First hole band in a continuum model of alternately twisted trilayer MoS₂ at 3.7°

Take a moiré period of 4.9 nm and a mass of 0.55 mₑ, rounded so that a wave p = (h, j), in reciprocal vectors 60° apart, costs 152|p|² = 152(h² + hj + j²) meV. Summing over g = (1, 0), (−1, 1), (0, −1), and with illustrative couplings, one valley's holes see −22 Σ cos(g·r + 108°) in layer 1, −44 Σ cos(g·r − 108°) in layer 2 and −22 Σ cos(g·r + 108°) in layer 3. Tunnelling out of layer 2 multiplies by −6 Σ exp(iq·r), over q = (−1/3, −1/3), (2/3, −1/3), (−1/3, 2/3). Bloch vector k has p = k + G + K in layers 1 and 3 and k + G − K in layer 2, with K = (1/3, 1/3). G is any reciprocal vector. With bands E₁(k) ≤ E₂(k) ≤ …, bound the first one's width W and the gap Δ = min E₂ − max E₁, and test whether the band is topological.

Bounds not marked as approximate are rounded outwards (lower ones down, upper ones up), scaled squared distances up and margins down. Percentages and bounds on W and Δ come from the printed numbers.

The potential is at least −129.2 and the tunnelling at most 25.5 in norm, so H ≥ 152|p|² − 154.7. Using that on the waves beyond a cutoff, in the Schur complement, gives a lower matrix to set against Ritz's. At Γ and ±K, combine each wave with its turns by 120°, which takes (1, 0) to (−1, 1), and by 240°, weighted by 1, ωᵐ and ω²ᵐ, with ω = exp(2πi/3). H conserves this rotation index m, and the waves with |p|² ≤ 1/3 give these small matrices:

k | m | layer: diagonal entry | size of coupling | lowest level ≤ | with more waves
Γ | 0 | 1: 152/3 − 22 cos 108° ≈ 57.47; 2: 152/3 − 44 cos 108° ≈ 64.26; 3: 152/3 − 22 cos 108° ≈ 57.47 | 12, 12 | 43.6 | [41.5, 41.6]
Γ | 1 | 1: 152/3 − 22 cos 228° ≈ 65.39; 2: 152/3 − 44 cos 228° ≈ 80.11; 3: 152/3 − 22 cos 228° ≈ 65.39 | 6, 6 | 61.6 | [54.6, 54.7]
Γ | 2 | 1: 152/3 − 22 cos 348° ≈ 29.15; 2: 152/3 − 44 cos 348° ≈ 7.63; 3: 152/3 − 22 cos 348° ≈ 29.15 | 6, 6 | 4.7 | [−6.8, −6.7]
K | 0 | 1: 152/3 − 22 cos 108° ≈ 57.47; 2: 0; 3: 152/3 − 22 cos 108° ≈ 57.47 | 6√3, 6√3 | −3.5 | [−24.0, −23.9]
K | 1 | 1: 152/3 − 22 cos 348° ≈ 29.15; 3: 152/3 − 22 cos 348° ≈ 29.15 | 0 | 29.2 | [24.7, 24.8]
K | 2 | 1: 152/3 − 22 cos 228° ≈ 65.39; 3: 152/3 − 22 cos 228° ≈ 65.39 | 0 | 65.4 | [60.8, 60.9]
−K | 0 | 1: 0; 2: 152/3 − 44 cos 108° ≈ 64.26; 3: 0 | 6√3, 6√3 | −3.2 | [−8.1, −8.0]
−K | 1 | 2: 152/3 − 44 cos 348° ≈ 7.63 | – | 7.7 | [−6.2, −6.1]
−K | 2 | 2: 152/3 − 44 cos 228° ≈ 80.11 | – | 80.2 | [67.3, 67.4]

In the whole zone |k| ≤ 1/√3, and one lower matrix serves for all levels below 27 if the omitted waves lie higher:

waves | omitted waves at least | upper − lower for E₁ and E₂ at the corners
36 | 152(√(13/3) − 1/√3)² − 154.7 ≈ 189 | up to about 2.3
63 | 152(√(19/3) − 1/√3)² − 154.7 ≈ 417 | up to about 0.088
108 | 152(√(31/3) − 1/√3)² − 154.7 ≈ 902 | up to about 0.00050

The rotations and a mirror with complex conjugation leave 1/6 of the zone, a triangle with corners Γ = (0, 0), K′ = (2/3, −1/3) and K = (1/3, 1/3) (K′ is equivalent to −K). Cut it into cells, and let μ ≤ E₁ be the lower matrix's least eigenvalue. For any point c, μ − 152|k − c|² is concave in k, so its least value at the corners bounds the whole cell. With rounded entries, four triangles give E₁ ≥ −27.7:

corners | μ there | c | 152 × squared distance to c | least difference
Γ, (1/3, −1/6), (1/6, 1/6) | −6.8, −9.5, −16.2 | (0.2, 0.09) | 10.1, 7.6, 0.7 | −17.1
(1/6, 1/6), (1/3, −1/6), K | −16.2, −9.5, −24.0 | (0.33, 0.18) | 4.5, 18.1, 3.7 | −27.7
(1/3, −1/6), (1/2, 0), K | −9.5, −16.4, −24.0 | (0.33, 0.18) | 18.1, 4.7, 3.7 | −27.7
(1/3, −1/6), K′, (1/2, 0) | −9.5, −8.1, −16.4 | (0.48, −0.06) | 7.4, 8.9, 0.8 | −17.2

From above, freeze each cell's lowest state at its centre. Its energy is convex in k, so the corners prove E₁ ≤ 2.5:

corners | frozen state's energy there
Γ, (1/3, −1/6), (1/6, 1/6) | −0.5, −5.0, −10.1
(1/6, 1/6), (1/3, −1/6), K | −15.4, 2.5, −19.1
(1/3, −1/6), (1/2, 0), K | 2.3, −15.7, −19.0
(1/3, −1/6), K′, (1/2, 0) | −5.1, −1.7, −10.4

E₂ is bounded from below like E₁, after adding to the lower matrix a large multiple of the projector on the centre's lowest state, which has rank one. Conversely, E₁ ≤ −23.995 at K, E₁ ≥ −6.768 at Γ and E₂ ≤ −6.120 at −K, so Δ ≤ 0.648 and W ≥ 17.227. The slack is the distance to that, as a share of it. Now bisect the worst cell repeatedly, each half keeping its parent's bound if that is better. Here the corner values and distances aren't rounded.

triangles, at most | min E₁ ≥ | max E₁ ≤ | min E₂ ≥ | W ≤ | slack | time
4 | −27.7 | 2.5 | −7.6 | 30.2 | 75% | 0.3 s
16 | −24.1 | −5.0 | −6.2 | 19.1 | 11% | 1.2 s
64 | −24.011 | −6.767 | −6.142 | 17.244 | 0.099% | 1.7 s

So 17.227 ≤ W ≤ 17.244 and 0.625 ≤ Δ ≤ 0.648 meV. The band is isolated, with Δ/W ≥ 0.036, and has m = 2, 0 and 0 at Γ, K and −K. Up to sign, their sum is the Chern number modulo 3, so it isn't zero.

As the phase varies from its 108°, these are the lowest state's m and the least margin by which it lies below the next:

phase | Γ | K | −K
10° | 0, by 40 | 0, by 54 | 0, by 17
40° | 0, by 34 | 0, by 53 | 0, by 11
70° | 2, by 4.9 | 0, by 51 | 0, by 5.4
100° | 2, by 30 | 0, by 48 | 0, by 3.0
130° | 2, by 32 | 0, by 48 | 0, by 0.98
160° | 2, by 25 | 0, by 48 | 0, by 1.9

So bands 1 and 2 touch at Γ between 40 and 70°.